Relaxation rate of a birth–death process with self-repressed production

A count n = 0, 1, 2, … rises by one at rate b(n) = 0.5n + 6/(n + 4) (division + self-repressed production) and falls by one at rate d(n) = 0.2n(n − 1) + 20n/(n² + 1) (pairwise competition + substrate-inhibited removal). Bound the generator's gap Δ, with no cut-off on n.

Bounds are rounded outwards (lower ones down, upper ones up), and the constant B in Hardy's inequality is rounded up. Percentages come from the printed bounds.

For any observable f, the differences f(n+1) − f(n) decay under a tridiagonal matrix whose row n is −d(n), a(n) = b(n) + d(n+1), −b(n+1). Constants drop out, so its lowest level is Δ. A positive trial vector with successive ratios v(n) gives Chen's Barta-type bound Δ ≥ inf κ(n), κ = a(n) − d(n)/v(n−1) − b(n+1)v(n).
With v = 1, κ = (4n⁷ + 39n⁶ + 109n⁵ − 69n⁴ − 1905n³ − 5588n² − 2210n + 3920)/[10(n + 5)(n + 4)(n² + 1)(n² + 2n + 2)], and runs 9.8, −1.9, −109/70, −0.487, 0.324, 0.964, …. Its least value is at n = 1, and gives no bound.
With v = 13/7, κ = (84n⁸ + 814n⁷ + 1389n⁶ − 4289n⁵ + 16065n⁴ + 51207n³ − 142160n² + 46510n + 303680)/[910(n + 5)(n + 4)(n² + 1)(n² + 2n + 2)], and runs 292/35, 1.00, 0.299, 0.479, 0.889, 1.50, …. Its least value is at n = 2, so Δ ≥ 0.299.

From π(n+1)/π(n) = b(n)/d(n+1), the equilibrium π runs 0.838, 0.126, 0.025, 0.0071, 0.0023, …, with median 0. Hardy's inequality gives Δ ≥ 1/(4B), where B is the largest product of a tail's probability and the resistance Σ1/(πb) between it and the median. From the unrounded π, the largest is 0.003575 × 85.15 for n ≥ 4. So Δ ≥ 1/(4 × 0.305) ≥ 0.819.

To force κ ≥ x, take p(n) = b(n+1)v(n) from the pivots p(n) = a(n) − x − b(n)d(n)/p(n−1). Long values of b, d and a are shown to five digits, but used unrounded:
n | b | d | a | p at x = 1.91, rounded down | at 1.93, up
0 | 1.5 | 0 | 11.5 | 9.59 | 9.57
1 | 1.7 | 10 | 10.1 | 6.41 | 6.4
2 | 2 | 8.4 | 9.2 | 4.66 | 4.65
3 | 33/14 | 7.2 | 9.4630 | 3.91 | 3.89
4 | 2.75 | 604/85 | 551/52 | 3.68 | 3.65
5 | 19/6 | 102/13 | 2755/222 | 3.74 | 3.68
6 | 3.6 | 342/37 | 14.8 | 3.99 | 3.83
7 | 89/22 | 11.2 | 17.707 | 4.44 | 3.95
8 | 4.5 | 888/65 | 8649/410 | 5.33 | 3.61
9 | 129/26 | 3402/205 | 24.942 | – | 0.204
10 | 38/7 | 2018/101 | 29.232 | – | −504
As p(8) ≥ b(9), continue with v = 1. Then κ(9 + j) − 1.91 ≥ (40j⁷ + 2719j⁶ + 77775j⁵ + 1208369j⁴ + 10928925j³ + 56733006j² + 152149190j + 151944756)/[100(j + 14)(j + 13)(j² + 18j + 82)(j² + 20j + 101)] ≥ 0, so Δ ≥ 1.91. The pivot −504 shows that a finite block has a level at or below 1.93, so Δ ≤ 1.93.

The same two tests, with x optimized:
pivots kept | tail v | Δ ≥ | Δ ≤ | width over the best upper bound | seconds
2 | 17/9 | 0.300 | 6.62 | 329% | 0.5
4 | 3/2 | 1.10 | 3.13 | 106% | 0.4
6 | 11/10 | 1.887 | 2.20 | 16% | 0.4
8 | 1 | 1.9148 | 1.964 | 2.6% | 0.4
10 | 1 | 1.91925 | 1.9240 | 0.25% | 0.4
12 | 1 | 1.91982 | 1.92010 | 0.015% | 0.4
14 | 1 | 1.91985 | 1.91987 | 0.0010% | 0.4

So 1.91985 ≤ Δ ≤ 1.91987, a width of 0.0010% of the upper bound. Hardy reaches 43% of that bound, and v = 13/7 reaches 16%. The test function n has ⟨b⟩/Var n ≈ 1.55/0.321, about 2.52 times that bound (uncertified).